Power iteration with two-sided bounds for the spin-1 XXZ model on the complete bipartite graph of 2 + 3 sites

The bonds ⟨ij⟩ are 1–3, 1–4, 1–5, 2–3, 2–4, 2–5. H = Σ J [SᵢˣSⱼˣ + SᵢʸSⱼʸ + Δ SᵢᶻSⱼᶻ], in the sector whose total Sᶻ is N below its maximum. Enclose the lowest eigenvalue E₀ for
  (a) N = 2; J = 2; Δ = 4
  (b) N = 2; J = 2; Δ = 2
  (c) N = 2; J = 2; Δ = 1
  (d) N = 2; J = 2; Δ = −2

Bounds are rounded outwards (lower ones down, upper ones up). Percentages come from the rounded numbers as printed.

(a) Turn sites 1 and 2 by π about z, which reverses the sign of the transverse terms (Marshall). Label each site by its number m of steps down from Sᶻ = 1, and write each coefficient as ψ times the root of the product of the binomial coefficients C(2, m). No off-diagonal element is positive, so by Perron–Frobenius some ground state is nonnegative and has every symmetry. Up to the site permutations (3 4 5), (1 2) and (3 4), the amplitudes (with their weights) are ψ₁ on 20000 (2), ψ₂ on 11000 (4), ψ₃ on 10100 (24), ψ₄ on 00200 (3), ψ₅ on 00110 (12). The weight w counts the configurations that share an amplitude, times that product. H is symmetric for the squared norm Σ wψ², and ⟨H⟩ = Σ wψ(Hψ)/Σ wψ². On the amplitudes, H acts as
  (Hψ)₁ = −12ψ₃
  (Hψ)₂ = −12ψ₃
  (Hψ)₃ = −ψ₁ − 2ψ₂ + 16ψ₃ − ψ₄ − 4ψ₅
  (Hψ)₄ = −8ψ₃ + 16ψ₄
  (Hψ)₅ = −8ψ₃ + 16ψ₅

For any positive ψ, E₀ lies between the least and the greatest ratio Hψ/ψ (Collatz–Wielandt), taken entry by entry. A well-chosen constant minus H amplifies the ground state. Apply 16 − H repeatedly, removing common factors. Each row gives valid bounds, rounded outwards, with the first entry that sets each, and the best are kept:
ψ | Hψ | least ratio | greatest ratio
(1, 1, 1, 1, 1) | (−12, −12, 8, 8, 8) | −12.0000 (ψ₁) | 8.0000 (ψ₃)
(7, 7, 2, 2, 2) | (−24, −24, 1, 16, 16) | −3.4286 (ψ₁) | 8.0000 (ψ₄)
(136, 136, 31, 16, 16) | (−372, −372, 8, 8, 8) | −2.7353 (ψ₁) | 0.5000 (ψ₄)
(637, 637, 122, 62, 62) | (−1464, −1464, −269, 16, 16) | −2.2983 (ψ₁) | 0.2581 (ψ₄)
The last ψ has ⟨H⟩ = −6368160/2849490 ≤ −2.2348.

Hence −2.2983 ≤ E₀ ≤ −2.2348, a gap of 2.8% of the trial energy's depth below the best unsymmetrized configuration (at 0). Numerically (uncertified) E₀ ≈ −2.2429, so the lower bound has 87% of the slack.

(b) Now
  (Hψ)₁ = −12ψ₃
  (Hψ)₂ = −12ψ₃
  (Hψ)₃ = −ψ₁ − 2ψ₂ + 8ψ₃ − ψ₄ − 4ψ₅
  (Hψ)₄ = −8ψ₃ + 8ψ₄
  (Hψ)₅ = −8ψ₃ + 8ψ₅

Apply 9 − H repeatedly:
ψ | Hψ | least ratio | greatest ratio
(1, 1, 1, 1, 1) | (−12, −12, 0, 0, 0) | −12.0000 (ψ₁) | 0.0000 (ψ₃)
(7, 7, 3, 3, 3) | (−36, −36, −12, 0, 0) | −5.1429 (ψ₁) | 0.0000 (ψ₄)
(33, 33, 13, 9, 9) | (−156, −156, −40, −32, −32) | −4.7273 (ψ₁) | −3.0769 (ψ₃)
(453, 453, 157, 113, 113) | (−1884, −1884, −668, −352, −352) | −4.2548 (ψ₃) | −3.1150 (ψ₄)
The last ψ has ⟨H⟩ = −8234376/2014365 ≤ −4.0878.

Hence −4.2548 ≤ E₀ ≤ −4.0878, a gap of 4.1% of the trial energy's depth below the best unsymmetrized configuration (at 0). Numerically E₀ ≈ −4.0960, so the lower bound has 95% of the slack.

(c) Now
  (Hψ)₁ = −12ψ₃
  (Hψ)₂ = −12ψ₃
  (Hψ)₃ = −ψ₁ − 2ψ₂ + 4ψ₃ − ψ₄ − 4ψ₅
  (Hψ)₄ = −8ψ₃ + 4ψ₄
  (Hψ)₅ = −8ψ₃ + 4ψ₅

Apply 7 − H repeatedly:
ψ | Hψ | least ratio | greatest ratio
(1, 1, 1, 1, 1) | (−12, −12, −4, −4, −4) | −12.0000 (ψ₁) | −4.0000 (ψ₃)
(19, 19, 11, 11, 11) | (−132, −132, −68, −44, −44) | −6.9474 (ψ₁) | −4.0000 (ψ₄)
(265, 265, 145, 121, 121) | (−1740, −1740, −820, −676, −676) | −6.5661 (ψ₁) | −5.5867 (ψ₄)
The last ψ has ⟨H⟩ = −6847140/1145565 ≤ −5.9770.

Hence −6.5661 ≤ E₀ ≤ −5.9770, a gap of 9.9% of the trial energy's depth below the best unsymmetrized configuration (at 0). Numerically E₀ ≈ −6.0000, so the lower bound has 96% of the slack.

(d) Now
  (Hψ)₁ = −12ψ₃
  (Hψ)₂ = −12ψ₃
  (Hψ)₃ = −ψ₁ − 2ψ₂ − 8ψ₃ − ψ₄ − 4ψ₅
  (Hψ)₄ = −8ψ₃ − 8ψ₄
  (Hψ)₅ = −8ψ₃ − 8ψ₅

Apply −H repeatedly:
ψ | Hψ | least ratio | greatest ratio
(1, 1, 1, 1, 1) | (−12, −12, −16, −16, −16) | −16.0000 (ψ₃) | −12.0000 (ψ₁)
(3, 3, 4, 4, 4) | (−48, −48, −61, −64, −64) | −16.0000 (ψ₁) | −15.2500 (ψ₃)
(48, 48, 61, 64, 64) | (−732, −732, −952, −1000, −1000) | −15.6250 (ψ₄) | −15.2500 (ψ₁)
(183, 183, 238, 250, 250) | (−2856, −2856, −3703, −3904, −3904) | −15.6160 (ψ₄) | −15.5588 (ψ₃)
The last ψ has ⟨H⟩ = −38927424/2497890 ≤ −15.5841.

Hence −15.616 ≤ E₀ ≤ −15.5841, a gap of 0.42% of the trial energy's depth below the best unsymmetrized configuration (at −8). Numerically E₀ ≈ −15.5842, so the lower bound has over 99% of the slack.